The vertical singlet–triplet gap of acrolein, by partitioning

Acrolein, C₃H₄O, is the planar all-trans zigzag CH₂–CH–CH–O, numbered 1 to 4 in that order. Its chain bonds lie in the yz plane at ±30° to +y, with the even atoms towards +z, and all its angles are 120°. It has C1–C2 = 1.34, C2–C3 = 1.48, C3–O4 = 1.22 and C–H = 1.09 Å. Ĥ is the Coulomb Hamiltonian of 4 π electrons (26 more are frozen) in 4 orbitals: π₁² π₂² of Hartree–Fock (RHF) in cc-pVDZ, and the 2 virtual π combinations closest to the STO-3G space. Its rounded integrals define a finite-basis problem, not the continuum one. Energies are in mEh, with totals counted from E(RHF) = −190.776 Eh. The Fock levels are π₁ −534 (50% on O4), π₂ −393 (43% on C1), π₃ 175 (34% on C1) and π₄ 351 (37% on C2). Percentages are uncertified weights of orbitals on atoms and, below, of vectors in excitations i → a of the RHF determinant (only the largest are listed). The active orbitals are then relaxed to minimize the mean energy of the two states below (CASSCF), and keep their names.

Bound G = E(triplet) − E(singlet) between the lowest states of each spin in these orbitals (labels in Cs), from growing sets of perturbatively selected configurations. Bounds are rounded outwards. Widths are taken from the printed bounds; other table entries, intermediate steps and diagnostics use unrounded values.

As an exception, the bounds on G come from the printed bounds on the two energies. The Ritz bound U is rounded up.

Each set starts from the heaviest configuration in its spin's lowest state, as found by an untimed diagonalization. The kept configurations give a Ritz bound U, with residual r. Replacing Ĥ's block among the others by anything smaller gives a lower bound, as a small Schur complement. Two choices are a flat floor q, and a scaled diagonal U + κ(D − U), with D each configuration's mean energy. The best q and κ are found from that whole block, and proved by Cholesky factorizations. For small r, the scaled bound is usually about U − e₂/κ, where e₂ = Σr²/(D − U) is the second-order correction.

The singlet (20 ¹A′ states) starts from RHF's occupations. Its largest second-order terms are 10.8 (π₂² → π₃²), 10.0 (π₁² → π₃²) and 9.80 (π₁ π₂ → π₃ π₄). With a residual norm of 209.90 and q = 254, the flat bound is 128.58 − √(125.42² + 209.90²) ≈ −116.0.
kept | ms | U | ‖r‖ | q | flat bound | e₂ | κ | scaled bound | state that limits κ
1 | 4 | 3.2 | 210 | 254 | −116.0 | 49.7 | 0.37 | −98.5 | 25% π₁ π₂ → π₃²
2 | 3 | −7.4 | 203 | 297 | −113.8 | 43.1 | 0.45 | −91.9 | 29% π₁ π₂ → π₃²
4 | 3 | −20.7 | 177 | 297 | −101.3 | 31.6 | 0.56 | −72.9 | 21% π₁ π₂ → π₃²
5 | 3 | −30.1 | 153 | 307 | −90.4 | 21.7 | 0.59 | −65.7 | 26% π₁ π₂ → π₃²
7 | 3 | −42.6 | 128 | 315 | −92.4 | 15.0 | 0.64 | −67.9 | 34% π₁ π₂ → π₃²
9 | 3 | −53.9 | 66.5 | 316 | −67.6 | 4.21 | 0.66 | −60.8 | 36% π₁ π₂ → π₃²
With 7 kept, the scaled bound is 9.3 under the uncertified −58.638, and the flat one 34. Plain U − e₂ is no bound: with 1 kept it gives −46.5, above that −58.638.

The triplet (15 ³A′ states) starts from π₂ → π₃. Left outside is a state that is 67% π₁ → π₃, too low for a useful κ. With a residual norm of 192.66 and q = 178, the flat bound is 180.33 − √(2.33² + 192.66²) ≈ −12.4.
kept | ms | U | ‖r‖ | q | flat bound | e₂ | κ | scaled bound | state that limits κ
1 | 2 | 182.7 | 193 | 178 | −12.4 | – | – | – | 67% π₁ → π₃
2 | 3 | 137.9 | 183 | 223 | −9.4 | 54.2 | 0.37 | 39.9 | 69% π₁ → π₃
3 | 3 | 121.0 | 162 | 239 | 4.5 | 30.3 | 0.40 | 56.4 | 42% π₁ → π₃
4 | 3 | 111.8 | 141 | 241 | 16.6 | 23.5 | 0.42 | 60.1 | 37% π₁ → π₃
5 | 3 | 102.3 | 103 | 241 | 42.4 | 15.6 | 0.43 | 66.4 | 35% π₁ → π₃
7 | 2 | 92.1 | 61.3 | 252 | 59.6 | 5.38 | 0.56 | 80.5 | 52% π₁ → π₃
With 5 kept, the scaled bound is 20 under the uncertified 86.384, and the flat one 44. Plain U − e₂ is no bound: with 3 kept it gives 90.7, above that 86.384. Ignoring the signs outside the kept 5, as Gershgorin's discs do, would cut κ from 0.43 to 0.29.

Row by row, with the better lower bound, G lies in [−15.6, 281.2], [47.3, 229.8], [77.1, 193.9], [90.2, 177.5], [109.0, 170.2] and [134.4, 152.9]. The last is [3.65, 4.17] eV, with a width of 13% of the uncertified |G| = 145.0 mEh. In this space the singlet is lower, as row 2 is the first to show.

Varying C3–O4, with new orbitals and about 45% kept:
C3–O4 | singlet | energy | triplet | energy | G
1.10 Å | ¹A′, 93% RHF's occupations | [−36.2, −32.3] | ³A′, 82% π₂ → π₃ | [113.0, 124.0] | [145.3, 160.2]
1.22 Å | ¹A′, 91% RHF's occupations | [−60.8, −53.9] | ³A′, 77% π₂ → π₃ | [80.5, 92.1] | [134.4, 152.9]
1.30 Å | ¹A′, 89% RHF's occupations | [−51.5, −36.3] | ³A′, 76% π₂ → π₃ | [77.2, 100.1] | [113.5, 151.6]
1.50 Å | ¹A′, 83% RHF's occupations | [20.8, 32.6] | ³A′, 77% π₂ → π₃ | [93.4, 119.9] | [60.8, 99.1]